Testing a trial state with one node for a well between two plateaus

(a) A particle on the line has H = −d²/dx² + V with V = 9 tanh³x + 36 tanh²x + 2 tanh x (ħ²/2m = 1). E₀ < E₁ < … are its levels. Put t = tanh x ∈ (−1, 1), so that t′ = 1 − t² and V = 9t³ + 36t² + 2t, which tends to 25 on the left and 47 on the right. The state ψ = (1/8 + t)φ with φ = sech⁶x has as many nodes as the eigenfunction of E₁, and mean energy C. Prove or refute the claim E₁ ≤ C.
(b) A particle on the line has H = −d²/dx² + V with V = 9 tanh³x + 36 tanh²x + 4 tanh x (ħ²/2m = 1). Put t = tanh x ∈ (−1, 1), so that t′ = 1 − t² and V = 9t³ + 36t² + 4t, which tends to 23 on the left and 49 on the right. The state ψ = (1/6 + t)φ with φ = e^(−x) sech⁶x has as many nodes as the eigenfunction of E₁, and mean energy C. The rest is as in (a).
(c) A particle on the line has H = −d²/dx² + V with V = 9 tanh³x + 36 tanh²x + 9 tanh x (ħ²/2m = 1). Put t = tanh x ∈ (−1, 1), so that t′ = 1 − t² and V = 9t³ + 36t² + 9t, which tends to 18 on the left and 54 on the right. The state ψ = (1/4 + t)φ with φ = e^(−x) sech⁵x has as many nodes as the eigenfunction of E₁, and mean energy C. The rest is as in (a).

Bounds are rounded outwards (lower ones down, upper ones up), and C is rounded towards E₁. Gaps and percentages come from the rounded numbers as printed.

(a) The variational principle covers the trial state only if it is orthogonal to the exact lowest state. Here ψ′/φ = −7t² − 3t/4 + 1. Averaging over the normalized φ², (n + 12)⟨tⁿ⁺¹⟩ = n⟨tⁿ⁻¹⟩, so ⟨t⟩ = 0, ⟨t²⟩ = 1/13, ⟨t³⟩ = 0, ⟨t⁴⟩ = 1/65 and ⟨t⁵⟩ = 0. Then
  norm = ⟨t² + t/4 + 1/64⟩ = 1/13 + 1/64 = 77/832
  kinetic = ⟨49t⁴ + 21t³/2 − 215t²/16 − 3t/2 + 1⟩ = 49/65 − 215/208 + 1 = 749/1040
  potential = ⟨9t⁵ + 153t⁴/4 + 713t³/64 + 17t²/16 + t/32⟩ = 153/260 + 17/208 = 697/1040
so C = (749/1040 + 697/1040)/(77/832) = 5784/385 > 15.023.

The Rosen–Morse potential V₀ = 30t² + 5t has levels eₙ = 30 − (5 − n)² − (25/4)/(5 − n)² while 5 − n > √10/2, and a continuum from 25. Since
  V − V₀ + 1/2 = 9t³ + 6t² − 3t + 1/2 = 9(t − 1/6)²(t + 1) + (1/4)(1 − t) ≥ 0
min–max gives E₁ ≥ 871/64 − 1/2 = 839/64.

A second Ritz value is always an upper bound. Take φ = e^(−x/2) sech⁴x and the orthogonal χ = (t + 1/8)φ. Matrix elements are taken as (g, Hh) = ∫(g′h′ + Vgh). Averaging over the normalized φ², (n + 8)⟨tⁿ⁺¹⟩ = n⟨tⁿ⁻¹⟩ − ⟨tⁿ⟩, so ⟨t⟩ = −1/8, ⟨t²⟩ = 1/8, ⟨t³⟩ = −3/80, ⟨t⁴⟩ = 3/80 and ⟨t⁵⟩ = −1/64. Then
  (φ, Hφ) = ⟨9t³ + 52t² + 6t + 1/4⟩ = −27/80 + 13/2 − 3/4 + 1/4 = 453/80
  (φ, Hχ) = ⟨9t⁴ + 457t³/8 + 13t² − 3t − 15/32⟩ = 27/80 − 1371/640 + 13/8 + 3/8 − 15/32 = −35/128
  (χ, Hχ) = ⟨9t⁵ + 253t⁴/4 + 1353t³/64 − 117t²/16 − 59t/32 + 225/256⟩ = −9/64 + 759/320 − 4059/5120 − 117/128 + 59/256 + 225/256 = 1673/1024
  ‖χ‖² = ⟨t² + t/4 + 1/64⟩ = 1/8 − 1/32 + 1/64 = 7/64
The Ritz values solve (E − 453/80)(E − 239/16) = 175/256, so E₀ ≤ 103/10 − √((371/80)² + 175/256) < 5.590 and E₁ ≤ 103/10 + √((371/80)² + 175/256) < 15.011. That is less than C, so the claim is true here.

So 13.109 ≤ E₁ ≤ 15.011, a gap of 20% of the spacing E₁ − E₀ (9.55). Numerically (uncertified) E₁ ≈ 14.9299. On the same scale the lower bound misses it by 19%, and the upper by 0.85%.

(b) Here ψ′/φ = −7t² − 2t + 5/6. Averaging over the normalized φ², (n + 12)⟨tⁿ⁺¹⟩ = n⟨tⁿ⁻¹⟩ − 2⟨tⁿ⟩, so ⟨t⟩ = −1/6, ⟨t²⟩ = 4/39, ⟨t³⟩ = −1/26, ⟨t⁴⟩ = 1/39 and ⟨t⁵⟩ = −1/78. Then
  norm = ⟨t² + t/3 + 1/36⟩ = 4/39 − 1/18 + 1/36 = 35/468
  kinetic = ⟨49t⁴ + 28t³ − 23t²/3 − 10t/3 + 25/36⟩ = 49/39 − 14/13 − 92/117 + 5/9 + 25/36 = 301/468
  potential = ⟨9t⁵ + 39t⁴ + 65t³/4 + 7t²/3 + t/9⟩ = −3/26 + 1 − 5/8 + 28/117 − 1/54 = 1349/2808
so C = (301/468 + 1349/2808)/(35/468) = 631/42 > 15.023.

The Rosen–Morse potential V₀ = 30t² + 20t/3 has levels eₙ = 30 − (5 − n)² − (100/9)/(5 − n)² while 5 − n > √30/3, and a continuum from 70/3. Since
  V − V₀ + 1/3 = 9t³ + 6t² − 8t/3 + 1/3 = (t + 1)[9(t − 1/6)² + 1/12] ≥ 0
min–max gives E₁ ≥ 479/36 − 1/3 = 467/36.

Take φ = e^(−x) sech⁴x and the orthogonal χ = (t + 1/4)φ. Averaging over the normalized φ², (n + 8)⟨tⁿ⁺¹⟩ = n⟨tⁿ⁻¹⟩ − 2⟨tⁿ⟩, so ⟨t⟩ = −1/4, ⟨t²⟩ = 1/6, ⟨t³⟩ = −1/12, ⟨t⁴⟩ = 2/33 and ⟨t⁵⟩ = −5/132. Then
  (φ, Hφ) = ⟨9t³ + 52t² + 12t + 1⟩ = −3/4 + 26/3 − 3 + 1 = 71/12
  (φ, Hχ) = ⟨9t⁴ + 233t³/4 + 26t² − 3/4⟩ = 6/11 − 233/48 + 13/3 − 3/4 = −383/528
  (χ, Hχ) = ⟨9t⁵ + 131t⁴/2 + 681t³/16 + 3t²/4 − 11t/4 + 9/16⟩ = −15/44 + 131/33 − 227/64 + 1/8 + 11/16 + 9/16 = 3077/2112
  ‖χ‖² = ⟨t² + t/2 + 1/16⟩ = 1/6 − 1/8 + 1/16 = 5/48
The Ritz values solve (E − 71/12)(E − 3077/220) = 146689/29040, so E₀ ≤ 1642/165 − √((2663/660)² + 146689/29040) < 5.333 and E₁ ≤ 1642/165 + √((2663/660)² + 146689/29040) < 14.571. That is less than C, so the claim is true here.

So 12.972 ≤ E₁ ≤ 14.571, a gap of 17% of the spacing E₁ − E₀ (9.29). Numerically (uncertified) E₁ ≈ 14.4963. On the same scale the lower bound misses it by 16%, and the upper by 0.80%.

(c) Here ψ′/φ = −6t² − 9t/4 + 3/4. Averaging over the normalized φ², (n + 10)⟨tⁿ⁺¹⟩ = n⟨tⁿ⁻¹⟩ − 2⟨tⁿ⟩, so ⟨t⟩ = −1/5, ⟨t²⟩ = 7/55, ⟨t³⟩ = −3/55, ⟨t⁴⟩ = 27/715 and ⟨t⁵⟩ = −3/143. Then
  norm = ⟨t² + t/2 + 1/16⟩ = 7/55 − 1/10 + 1/16 = 79/880
  kinetic = ⟨36t⁴ + 27t³ − 63t²/16 − 27t/8 + 9/16⟩ = 972/715 − 81/55 − 441/880 + 27/40 + 9/16 = 81/130
  potential = ⟨9t⁵ + 81t⁴/2 + 441t³/16 + 27t²/4 + 9t/16⟩ = −27/143 + 2187/1430 − 1323/880 + 189/220 − 9/80 = 3339/5720
so C = (81/130 + 3339/5720)/(79/880) = 1062/79 > 13.443.

The Rosen–Morse potential V₀ = 30t² + 35t/3 has levels eₙ = 30 − (5 − n)² − (1225/36)/(5 − n)² while 5 − n > √210/6, and a continuum from 55/3. Since
  V − V₀ + 1/3 = 9t³ + 6t² − 8t/3 + 1/3 = (t + 1)[9(t − 1/6)² + 1/12] ≥ 0
min–max gives E₁ ≥ 6839/576 − 1/3 = 6647/576.

Take φ = e^(−3x/2) sech⁴x and the orthogonal χ = (t + 3/8)φ. Averaging over the normalized φ², (n + 8)⟨tⁿ⁺¹⟩ = n⟨tⁿ⁻¹⟩ − 3⟨tⁿ⟩, so ⟨t⟩ = −3/8, ⟨t²⟩ = 17/72, ⟨t³⟩ = −7/48, ⟨t⁴⟩ = 5/48 and ⟨t⁵⟩ = −43/576. Then
  (φ, Hφ) = ⟨9t³ + 52t² + 21t + 9/4⟩ = −21/16 + 221/18 − 63/8 + 9/4 = 769/144
  (φ, Hχ) = ⟨9t⁴ + 475t³/8 + 42t² + 49t/8 − 21/32⟩ = 15/16 − 3325/384 + 119/12 − 147/64 − 21/32 = −97/128
  (χ, Hχ) = ⟨9t⁵ + 271t⁴/4 + 4305t³/64 + 263t²/16 − 87t/64 + 49/256⟩ = −43/64 + 1355/192 − 10045/1024 + 4471/1152 + 261/512 + 49/256 = 10673/9216
  ‖χ‖² = ⟨t² + 3t/4 + 9/64⟩ = 17/72 − 9/32 + 9/64 = 55/576
The Ritz values solve (E − 769/144)(E − 10673/880) = 84681/14080, so E₀ ≤ 8647/990 − √((26881/7920)² + 84681/14080) < 4.547 and E₁ ≤ 8647/990 + √((26881/7920)² + 84681/14080) < 12.922. That is less than C, so the claim is true here.

So 11.539 ≤ E₁ ≤ 12.922, a gap of 16% of the spacing E₁ − E₀ (8.43). Numerically (uncertified) E₁ ≈ 12.8969. On the same scale the lower bound misses it by 16%, and the upper by 0.30%.